Symmetry sectors of spinless fermions on a graph of five sites and five bonds

The bonds ⟨ij⟩ are 1–2, 2–3, 2–4, 2–5, 4–5. N fermions have H = Σ [V nᵢnⱼ − t(cᵢ†cⱼ + cⱼ†cᵢ)]. Enclose the lowest eigenvalue E₀, and find its symmetry, for
  (a) N = 3; t = 3; V = −4
  (b) N = 3; t = 1; V = −1
  (c) N = 3; t = 1; V = −2
  (d) N = 3; t = 1 on 1–2, 2–3 and 3 elsewhere; V = 4 on 2–4, 2–5 and −4 elsewhere

Bounds are rounded outwards (lower ones down, upper ones up).

(a) Label each site by its occupation, and order the creation operators by site. A symmetry relabels them, and reordering gives a sign. Split the 10 states by their signs under the site swap (1 3)(4 5) and the site swap (1 3). In a sector, the amplitudes of a few configurations fix the rest, and each row below gives Hψ at one of them.

Sector (+ +), on 11010: one level, −11.

Sector (+ −), on 11010, 10110, 10011: [[−5, −3, 3], [−6, 3, 0], [6, 0, −4]]. Each diagonal entry, less the sizes of the rest of its row, gives the start of a Gershgorin disc: −11, −3, −10. So no level is below −11.

Sector (− +), on 11010, 10011, 01011: [[−5, 3, 0], [6, −4, −3], [0, −6, −12]]. Its characteristic polynomial is x³ + 21x² + 92x − 66. At x = −14.19 − u, it is −(u³ + 21.57u² + 100.0883u + 0.244…), which has no zero for u ≥ 0, and at x = −14.18 it has the other sign, about 0.75. So the lowest root lies between −14.19 and −14.18.

Sector (− −), on 11100, 11010, 10110: [[−8, 0, 6], [0, −11, −3], [3, −6, −3]]. Gershgorin's discs start at −14, −14, −12. So no level is below −14.

So −14.19 ≤ E₀ ≤ −14.18, in sector (− +). Every level of the other sectors is at least 0.18 higher. A bound from the fully symmetric sector alone would have been false.

(b) Split the 10 states by their signs under the site swap (1 3)(4 5) and the site swap (1 3).

Sector (+ +), on 11010: one level, −3.

Sector (+ −), on 11010, 10110, 10011: [[−1, −1, 1], [−2, 1, 0], [2, 0, −1]]. Gershgorin's discs start at −3, −1, −3. So no level is below −3.

Sector (− +), on 11010, 10011, 01011: [[−1, 1, 0], [2, −1, −1], [0, −2, −3]]. Its polynomial is x³ + 5x² + 3x − 5. At x = −3.91 − u, it is −(u³ + 6.73u² + 9.7643u + 0.0659…), and at x = −3.9 it is 0.031. So the lowest root lies between −3.91 and −3.9.

Sector (− −), on 11100, 11010, 10110: [[−2, 0, 2], [0, −3, −1], [1, −2, −1]]. Its polynomial is x³ + 6x² + 7x − 4 = (x + 4)(x² + 2x − 1). The factor x² + 2x − 1 first vanishes at −1 − √2 ≈ −2.41. The lowest root is −4.

So E₀ = −4, in sector (− −). Every level of the other sectors is at least 0.09 higher. A bound from the fully symmetric sector alone would have been false.

(c) Split the 10 states by their signs under the site swap (1 3)(4 5) and the site swap (1 3).

Sector (+ +), on 11010: one level, −5.

Sector (+ −), on 11010, 10110, 10011: [[−3, −1, 1], [−2, 1, 0], [2, 0, −2]]. Gershgorin's discs start at −5, −1, −4. So no level is below −5.

Sector (− +), on 11010, 10011, 01011: [[−3, 1, 0], [2, −2, −1], [0, −2, −6]]. Its polynomial is x³ + 11x² + 32x + 18. At x = −6.51 − u, it is −(u³ + 8.53u² + 15.9203u + 0.0333…), and at x = −6.5 it is 0.125. So the lowest root lies between −6.51 and −6.5.

Sector (− −), on 11100, 11010, 10110: [[−4, 0, 2], [0, −5, −1], [1, −2, −1]]. Gershgorin's discs start at −6, −6, −4. So no level is below −6.

So −6.51 ≤ E₀ ≤ −6.5, in sector (− +). Every level of the other sectors is at least 0.50 higher. A bound from the fully symmetric sector alone would have been false.

(d) Split the 10 states by their signs under the site swap (1 3)(4 5) and the site swap (1 3).

Sector (+ +), on 11010: one level, −3.

Sector (+ −), on 11010, 10110, 10011: [[3, −1, 3], [−2, 3, 0], [6, 0, −4]]. Gershgorin's discs start at −1, 1, −10. So no level is below −10.

Sector (− +), on 11010, 10011, 01011: [[3, 3, 0], [6, −4, −1], [0, −2, 4]]. Its polynomial is x³ − 3x² − 36x + 126. At x = −6.2 − u, it is −(u³ + 21.6u² + 116.52u + 4.448), and at x = −6.1 it is 6.989. So the lowest root lies between −6.2 and −6.1.

Sector (− −), on 11100, 11010, 10110: [[−8, 0, 6], [0, −3, −1], [3, −2, −3]]. Its polynomial is x³ + 14x² + 37x + 2. At x = −10.5 − u, it is −(u³ + 17.5u² + 73.75u + 0.625), and at x = −10.49 it is about 0.11. So the lowest root lies between −10.5 and −10.49.

So −10.5 ≤ E₀ ≤ −10.49, in sector (− −). Every level of the other sectors is at least 0.49 higher. A bound from the fully symmetric sector alone would have been false.